First stop band for sound in a laminate of three layers

Longitudinal waves cross an infinite laminate of period 1, obeying −(p u′)′ = λ w u with λ = (2πν)². Its layers have thicknesses d = 0.1, 0.6 and 0.3, moduli p = 2, 5 and 4, and densities w = 1.5, 1 and 12. Bound the frequencies ν₁ and ν₂ at the edges of the first gap.

Bounds are rounded outwards (lower ones down, upper ones up). Percentages come from the printed numbers, and those after “at least” are rounded down.

The edges are the two lowest antiperiodic eigenvalues λⱼ = 1/xⱼ, and by Hadamard's theorem the period's transfer matrix has (2 + tr T)/4 = Π(1 − λxⱼ). A layer with r = d/p, m = wd and φ² = λrm multiplies (u, pu′) by [[cos φ, r sin φ/φ], [−λm sin φ/φ, cos φ]]. The running product T is a power series with exact rational coefficients, shown here cut short and rounded:

through layer | r | m | T₁₁ | T₁₂ | T₂₁ | T₂₂
1 | 0.05 | 0.15 | 1 − 0.00375λ + 2.3438×10⁻⁶λ² | 0.05 − 0.0000625λ | −0.15λ + 0.0001875λ² | 1 − 0.00375λ + 2.3438×10⁻⁶λ²
2 | 0.12 | 0.6 | 1 − 0.05775λ + 0.00059184λ² | 0.17 − 0.0037525λ | −0.75λ + 0.0150375λ² | 1 − 0.06975λ + 0.00075084λ²
3 | 0.075 | 3.6 | 1 − 0.249λ + 0.015085λ² | 0.245 − 0.035309λ | −4.35λ + 0.48619λ² | 1 − 0.81675λ + 0.054254λ²

The full, unrounded product has
(2 + tr T)/4 ≈ 1 − 0.2664375 λ + 0.01733456 λ² − 0.0004466689 λ³ + 6.144440×10⁻⁶ λ⁴ − 5.246089×10⁻⁸ λ⁵ + …

The xⱼ are the Green's operator's eigenvalues, all positive, and Newton's identities give its traces sₙ = Σ xⱼⁿ:
s₁ = Σr Σm/4 = 0.245×4.35/4 = 0.2664375
s₂ ≈ 0.2664375 s₁ − 0.01733456 × 2 ≈ 0.03631982
s₃ ≈ 0.2664375 s₂ − 0.01733456 s₁ + 0.0004466689 × 3 ≈ 0.006398392
s₄ ≈ 0.2664375 s₃ − 0.01733456 s₂ + 0.0004466689 s₁ − 6.144440×10⁻⁶ × 4 ≈ 0.001169615
s₅ ≈ 0.2664375 s₄ − 0.01733456 s₃ + 0.0004466689 s₂ − 6.144440×10⁻⁶ s₁ + 5.246089×10⁻⁸ × 5 ≈ 0.0002155641

Since x₁ ≤ s₁, ν₁ ≥ 0.308 (Lyapunov, Krein). The ratio sₙ/sₙ₋₁ bounds x₁ from below, being a weighted mean of the xⱼ. Likewise the roots of (s₃ − xs₂)(s₅ − xs₄) = (s₄ − xs₃)² are Ritz values, and bound x₁ and x₂ from below. From these s₂ to s₅, x² − 0.224297x + 0.00731079 ≈ 0, so x₁ ≥ 0.18471 and x₂ ≥ 0.0395. Each leaves less of s₅ for the other: x₁⁵ + x₂⁵ ≤ s₅, with x₂ ≤ x₁, gives x₁ ≤ 0.18479 and x₂ ≤ 0.0562. The exact traces confirm all four. Without rounding, in terms of ν = 1/(2π√x), and ending at other traces, against a true gap of about 0.3843 (uncertified, from the roots of 2 + tr T):

last trace | ν₁ | ν₂ | share of the gap proved
1 | ≥ 0.308 | ≥ 0.436 | none
2 | [0.364, 0.432] | ≥ 0.436 | 1.04%
3 | [0.3693, 0.3792] | ≥ 0.509 | 33.8%
4 | [0.3701, 0.3714] | [0.584, 1.080] | 55.3%
5 | [0.370238, 0.370309] | [0.678, 0.801] | 80.1%
6 | [0.3702514, 0.3702551] | [0.730, 0.764] | 93.6%
7 | [0.3702521, 0.3702524] | [0.7484, 0.7565] | 98.4%
8 | [0.3702522, 0.3702523] | [0.7531, 0.7551] | 99.6%
9 | [0.3702522, 0.3702523] | [0.75424, 0.75468] | 99.9%

Nine traces take 10 ms and forbid 0.3702523 < ν < 0.75424, a band 68% as wide as its central frequency. By their upper bounds, the two edges supply at least 69% and 16% of s₁, and 98% and 1.3% of s₃. The travel time is Σ√(rm) ≈ 0.0866 + 0.268 + 0.520, so Bragg's condition gives ν ≈ 0.572, inside the gap.